A lower bound from overlapping impurity models for indole in the Hubbard model

The molecule is C₈H₇N, with the SMILES c1ccc2[nH]ccc2c1. Its nine heavy atoms, numbered in that order, have one π orbital each, and the 10 bonds are 1–2–…–9, 1–9 and 4–8. The Hamiltonian is H = −t Σ hᵢⱼ + Σ εᵢnᵢ + U Σ nᵢ↑nᵢ↓, where hᵢⱼ = Σσ (c†ᵢσ cⱼσ + h.c.) hops along a bond. Here t = 1 and U = 1, so energies are in units of t. The site energy εᵢ is −2 on nitrogen 5, and 0 elsewhere.

We bound E₀, the lowest energy of this finite lattice model with 10 π electrons, by writing H as small impurity models plus free electrons.

Bounds are rounded outwards (lower ones down, upper ones up). Gaps and their percentages come from the printed numbers.

The Hückel levels are −2.939, −1.890, −1.342, −0.864, −0.600, 0.847, 1.147, 1.483 and 2.157, so 10 free electrons close a shell below a gap of 1.447. The best determinant found gives −12.3791 and a Lanczos vector of spin 0 over 15,876 determinants gives E₀ ≤ −12.5121. The difference, 0.1330, serves as the correlation energy.

Let P be the spin-summed density matrix of free electrons at a temperature τ, with the two-electron atom 5 raised by U/2. For τ = 0.2, the best of seven tried for single atoms, the chemical potential is 0.15 and the occupations, each rounded from its full value, are over 1.99 (×3), 1.99, 1.95, 0.06, 0.01 and under 0.01 (×2). In P, atom i is tied to just one other orbital, its bath fᵢ ∝ Σ Pᵢⱼcⱼ over j ≠ i. Since n↑n↓ = 0.5(n − 1)² + 0.5(n − 1), we take from H, for each atom, the two-orbital piece 0.5(nᵢ − 1)² − vΣσ(c†ᵢσfᵢσ + h.c.) + a(nᵢ − 1) + b(Σσ f†ᵢσfᵢσ − 1), with fᵢ normalized. What remains has no interaction, and the lowest energies of all the parts add up to a lower bound, although the fᵢ overlap. A piece's lowest energy is taken over all electron numbers. Below, fᵢ is row i of 100P, rounded and without its smallest entries; v, a and b are tuned; and the slack is the piece's mean in the trial state less its bound.

atom | fᵢ ∝ | v | a | b | energy ≥ | slack
1 | 70c₉ + 63c₂ − 26c₄ − 12c₇ + 10c₅ + 5c₆ − 4c₃ − 4c₈ | 0.54 | −0.39 | −0.34 | −0.8593 | 0.009
2 | 69c₃ + 63c₁ − 25c₈ + 16c₆ − 10c₅ + 6c₇ − 3c₉ | 0.42 | −0.18 | −0.12 | −0.6276 | 0.015
3 | 69c₂ + 60c₄ − 33c₉ − 12c₅ − 9c₆ + 5c₈ − 4c₁ | 0.42 | −0.43 | −0.37 | −0.6276 | 0.014
4 | 60c₃ + 55c₈ + 42c₅ − 26c₁ − 25c₆ − 10c₇ + 4c₉ | 0.53 | −0.05 | −0.01 | −0.8396 | 0.014
5 | 48c₆ + 42c₄ − 24c₇ − 17c₈ − 12c₃ + 10c₁ − 10c₂ + 4c₉ | 0.34 | −1.17 | −0.14 | −0.8410 | 0.003
6 | 77c₇ + 48c₅ − 25c₄ − 18c₉ + 16c₂ − 9c₃ − 6c₈ + 5c₁ | 0.39 | −0.35 | −0.36 | −0.5710 | 0.014
7 | 77c₆ + 51c₈ − 24c₅ − 12c₁ − 10c₄ + 6c₂ − 5c₉ | 0.49 | −0.09 | 0.1 | −0.7722 | 0.010
8 | 57c₉ + 55c₄ + 51c₇ − 25c₂ − 17c₅ − 6c₆ + 5c₃ − 4c₁ | 0.58 | −0.36 | −0.28 | −0.9384 | 0.012
9 | 70c₁ + 57c₈ − 33c₃ − 18c₆ − 5c₇ + 4c₄ + 4c₅ − 3c₂ | 0.36 | −0.25 | −0.21 | −0.5127 | 0.018

The 9 pieces add up to at least −6.5894. H's one-body matrix less theirs has eigenvalues e = −1.4972, −0.4321, −0.0290, 0.5839, 0.5868, 0.5912, 0.5977, 0.9603 and 1.6384, and the remainder is Σ e(n − 1) over those orbitals, plus Σεᵢ + (U/2)(10 − 9) = −1.5. With 10 electrons Σ e(n − 1) is at least −4.576, so E₀ ≥ −1.5 − 4.576 − 6.5894 = −12.6654. The 9 pieces' slacks add up to 0.109, which is 71% of the 0.1533 between this and the upper bound. The pieces take so much hopping that the gap at the Fermi level shrinks from 1.447 to almost nothing in the remainder.

With P unrounded, τ sets how far the baths reach. A piece can also be a bond with its baths (orthogonalized to it and each other), any one-body terms and tuned shares of U. Each bound is found and verified in about 0.4 s for atoms and 1.7 s for bonds, and gaps are shares of the correlation energy.

τ | neighbours' share of Σ Pᵢⱼ², i ≠ j | E₀ ≥ from 9 atoms | gap | E₀ ≥ from 10 bonds | gap
0.1 | 86% | −12.6605 | 112% | −12.5664 | 41%
0.2 | 87% | −12.6569 | 109% | −12.5633 | 38%
0.3 | 89% | −12.6608 | 112% | −12.5628 | 38%
0.5 | 94% | −12.7189 | 155% | −12.5745 | 47%
0.7 | 96% | −12.8065 | 221% | −12.5888 | 58%
1 | 98% | −12.8997 | 291% | −12.6081 | 72%
2 | 99.8% | −12.9998 | 367% | −12.6408 | 97%

At τ = 0.3, the 13 connected triples with their baths (up to six orbitals, 71 s) give E₀ ≥ −12.5253, a gap of 9.9%. Without baths, the bounds and gaps are −14.2662 (1319%) for atoms, −13.7314 (917%) for bonds, −13.0918 (436%) for triples and −12.7220 (158%) for connected sets of four. At best, −12.5253 ≤ E₀ ≤ −12.5121.